Extended Bose–Hubbard model on the simple orthorhombic lattice at filling 1/2

Each site of the infinite simple orthorhombic lattice holds any number of bosons, n = b†b. A site has 2 a-axis bonds, 2 b-axis bonds and 2 c-axis bonds.
H = −Σ_a-axis K_ij − ½ Σ_b-axis K_ij − ½ Σ_c-axis K_ij + 2 Σ_a-axis n_i n_j + Σ_b-axis n_i n_j + Σ_c-axis n_i n_j + Σ u_i, with K_ij = b_i†b_j + h.c. and u = 3n(n − 1).
Bound e, the lowest energy per site at mean density ⟨n⟩ = 1/2.

Bounds and percentage ranges are rounded outwards (lower ends down, upper ends up). Gaps and other percentages come from the printed numbers.

Anderson's bound writes H as a sum of overlapping cluster Hamiltonians h, each at least its lowest level. Single bonds need no chemical potential here. Each h conserves N = Σ n, so small N can be diagonalized (levels at or near the minimum are rounded down, to certified floors). For the tail of large N, h is bounded by a sum of one-site floors, since ±K_ij ≤ n_i + n_j, and n_i n_j ≥ 0.
An a-axis bond has h = −K₁₂ + 2n₁n₂ + ¼(u₁ + u₂). On |1, 1⟩, |2, 0⟩ (symmetrized) it is [2, −2; −2, 3/2]. For N = 0…3 the lowest levels are 0, −1.0001, −0.266, 2.197. For whole n the floor is 0.75n² − 1.75n ≥ 0.6n − 1.7 on each end, so h ≥ 0.6N − 3.4, which is at least −1 from N = 4 on.
A b-axis bond has 1/2 times the h of an a-axis bond.
A c-axis bond has 1/2 times the h of an a-axis bond.
So e ≥ −1.0001 − 0.5001 − 0.5001 ≥ −2.001.

For the star of bonds around a site, let h be 0.59u − 0.61n at the centre, plus the mean of 0.19u − 0.27n − K + 2n n_centre over its 2 a-axis neighbours, plus the mean of 0.11u − 0.23n − 0.5K + n n_centre over its 2 b-axis neighbours, plus the mean of 0.11u − 0.23n − 0.5K + n n_centre over its 2 c-axis neighbours. For N = 0…6 the lowest levels are 0, −1.268, −1.496, −1.5637, −1.563, −1.517, −1.428, and none is below −1.280 from there to N = 21. For whole n the floor is 1.77n² − 4.38n ≥ 0.62n − 3.23 on the centre, 0.285n² − 0.92n ≥ 0.62n − 2.055 on each of 2 tips, 0.165n² − 0.53n ≥ 0.62n − 1.965 on each of 2 tips and 0.165n² − 0.53n ≥ 0.62n − 1.965 on each of 2 tips, so h ≥ 0.62N − 15.2, which is at least −1.56 from N = 22 on. The stars add up to H with u replaced by u − 1.34n, so e ≥ 0.67 − 1.5637 ≥ −0.894.

Trial states bound e from above. The best Gutzwiller product of one-site states that was found has probabilities P(0), P(1), … ≈ 0.547, 0.407, 0.044, 0.002, <0.001, … with |⟨b⟩| = 0.68. From its unrounded amplitudes, on-site energy 0.292, neighbours' interaction 1 and hopping −1.827 give e ≤ −0.535. Products of clusters of 2 sites, holding 1/2 of the a-axis bonds, give −0.593. Those of 4 sites, holding 3/4 of the a-axis bonds, give −0.624.

In the table, a cluster's bonds first have equal weights within a class, each with its share of its ends. Then each u, n, K_ij and n_i n_j gets its own weight. The chemical potential is optimized for every entry. Sectors up to the listed N are certified one by one, on symmetric states, which hold the lowest level by Perron–Frobenius. An asterisk means that the tail's floor is reached, so a higher N could do better. Gaps from the reweighted bounds to −0.624 are relative to T = 1.80, the size of the hopping energy in the cluster product.
clusters | sites | N ≤ | states in the largest sector | e ≥ (equal) | e ≥ (reweighted) | gap | seconds
bonds | 2, 2, 2 | 24 | 13 | −2.001 | −2.001 | 77% | 0.3
4-rings | 4, 4, 4 | 8 | 45 | −1.333 | −1.281 | 37% | 0.2
stars | 7 | 21 | 52052 | −0.927 | −0.894* | 15% | 24

For the stars, leaving the weights of n or of u unoptimized gives −0.908 or −0.901. With all weights free, also making equivalent sites agree on every P(n) up to n = 4 gives −0.892. Thus −0.892 ≤ e ≤ −0.624, and the Gutzwiller bound is too high by 4.9% to 20% of T.

With the hopping scaled by s, using reweighted 4-rings:
s | e ≥ | Gutzwiller e ≤ | its largest |⟨b⟩|
1/4 | −0.120 | 0.001 | <0.01
1/2 | −0.428 | 0.001 | <0.01
3/4 | −0.833 | −0.087 | 0.66
5/4 | −1.749 | −0.998 | 0.68
3/2 | −2.228 | −1.470 | 0.69
2 | −3.201 | −2.431 | 0.70
As e is concave in s, the true hopping energy at s = 1 is at least (−3.201 + 0.624)/1 = −2.577 and at most (−0.624 + 0.12)/0.75 = −0.672.